A Coulomb centre in an anisotropic trap

(a) A particle in three dimensions has H = p₁² + p₂² + (1/4)p₃² − 2/r + x²/4 + y² + z², with ħ = 1 and momenta p₁, p₂, p₃ along x, y, z. Enclose its lowest energy E₀.
(b) As in (a), with H = p₁² + p₂² + (1/4)p₃² − 2/r + 4x² + y² + z².

Bounds are rounded outwards (lower ones down, upper ones up). Gaps and percentages come from the rounded numbers as printed.

(a) Split the coefficient of pᵢ² as sᵢ² + tᵢ². Expanding Σ‖(sᵢ∂ᵢ + κxᵢ/r)ψ‖² ≥ 0 gives Σsᵢ²pᵢ² ≥ (κ/r)Σsᵢ(1 − xᵢ²/r²) − κ², and the last sum is at least that of the two smallest sᵢ, so κ can be set to cancel the Coulomb term. The rest of each kinetic term goes to the trap, as t²p² + w²x² ≥ tw.

All of the kinetic energy: s = (1, 1, 1/2) needs κ = 2/(1/2 + 1) = 4/3, so E₀ ≥ −16/9 > −1.78.

One share for all axes: s = (12/13, 12/13, 6/13) leaves t = (5/13, 5/13, 5/26), and needs κ = 2/(6/13 + 12/13) = 13/9, so E₀ ≥ −169/81 + 5/26 + 5/13 + 5/26 = −1387/1053 > −1.32.

A radial state sees the averages over the axes, (3/4)(−∇² + V) with V = r² − 8/(3r); call the bracket's lowest level ε. Take ψ = (1 + 3r/2)φ with φ = e^(−5r/2), so that ψ′/φ = −15r/4 − 1. Averaging over the normalized φ², ⟨rⁿ⁺¹⟩/⟨rⁿ⟩ = (n + 3)/5, so ⟨1/r⟩ = 5/2, ⟨r⟩ = 3/5, ⟨r²⟩ = 12/25, ⟨r³⟩ = 12/25 and ⟨r⁴⟩ = 72/125. Then
  norm = ⟨9r²/4 + 3r + 1⟩ = 27/25 + 9/5 + 1 = 97/25
  kinetic = ⟨225r²/16 + 15r/2 + 1⟩ = 27/4 + 9/2 + 1 = 49/4
  potential = ⟨9r⁴/4 + 3r³ + r² − 6r − 8 − 8/(3r)⟩ = 162/125 + 36/25 + 12/25 − 18/5 − 8 − 20/3 = −5644/375
and ε ≤ (49/4 − 5644/375)/(97/25) = −4201/5820 < −0.72. Hence, from the unrounded value, E₀ ≤ (3/4)ε ≤ −4201/7760 < −0.54.

So −1.32 ≤ E₀ ≤ −0.54, a gap of 33% of the kinetic energy (2.36). Numerically (uncertified) E₀ ≈ −0.865. On the same scale the lower bounds −1.78 and −1.32 miss it by 39% and 19%, and the upper by 14%.

(b) All of the kinetic energy: s = (1, 1, 1/2) needs κ = 2/(1/2 + 1) = 4/3, so E₀ ≥ −16/9 > −1.78.

One share for all axes: s = (4/5, 4/5, 2/5) leaves t = (3/5, 3/5, 3/10), and needs κ = 2/(2/5 + 4/5) = 5/3, so E₀ ≥ −25/9 + 6/5 + 3/5 + 3/10 = −61/90 > −0.68.

A share for each axis: s = (4/5, 4/5, 12/25) leaves t = (3/5, 3/5, 7/50), and needs κ = 2/(12/25 + 4/5) = 25/16, so E₀ ≥ −625/256 + 6/5 + 3/5 + 7/50 = −3209/6400 > −0.51.

A radial state sees the averages over the axes, (3/4)(−∇² + V) with V = 8r²/3 − 8/(3r); call the bracket's lowest level ε. Take ψ = (1 + 2r)φ with φ = e^(−3r), so that ψ′/φ = −6r − 1. Averaging over the normalized φ², ⟨rⁿ⁺¹⟩/⟨rⁿ⟩ = (n + 3)/6, so ⟨1/r⟩ = 3, ⟨r⟩ = 1/2, ⟨r²⟩ = 1/3, ⟨r³⟩ = 5/18 and ⟨r⁴⟩ = 5/18. Then
  norm = ⟨4r² + 4r + 1⟩ = 4/3 + 2 + 1 = 13/3
  kinetic = ⟨36r² + 12r + 1⟩ = 12 + 6 + 1 = 19
  potential = ⟨32r⁴/3 + 32r³/3 + 8r²/3 − 32r/3 − 32/3 − 8/(3r)⟩ = 80/27 + 80/27 + 8/9 − 16/3 − 32/3 − 8 = −464/27
and ε ≤ (19 − 464/27)/(13/3) = 49/117 < 0.42. Hence, from the unrounded value, E₀ ≤ (3/4)ε ≤ 49/156 < 0.32.

So −0.51 ≤ E₀ ≤ 0.32, a gap of 26% of the kinetic energy (3.22). Numerically (uncertified) E₀ ≈ 0.018. On the same scale the lower bounds −1.78, −0.68 and −0.51 miss it by 56%, 22% and 16%, and the upper by 9.4%.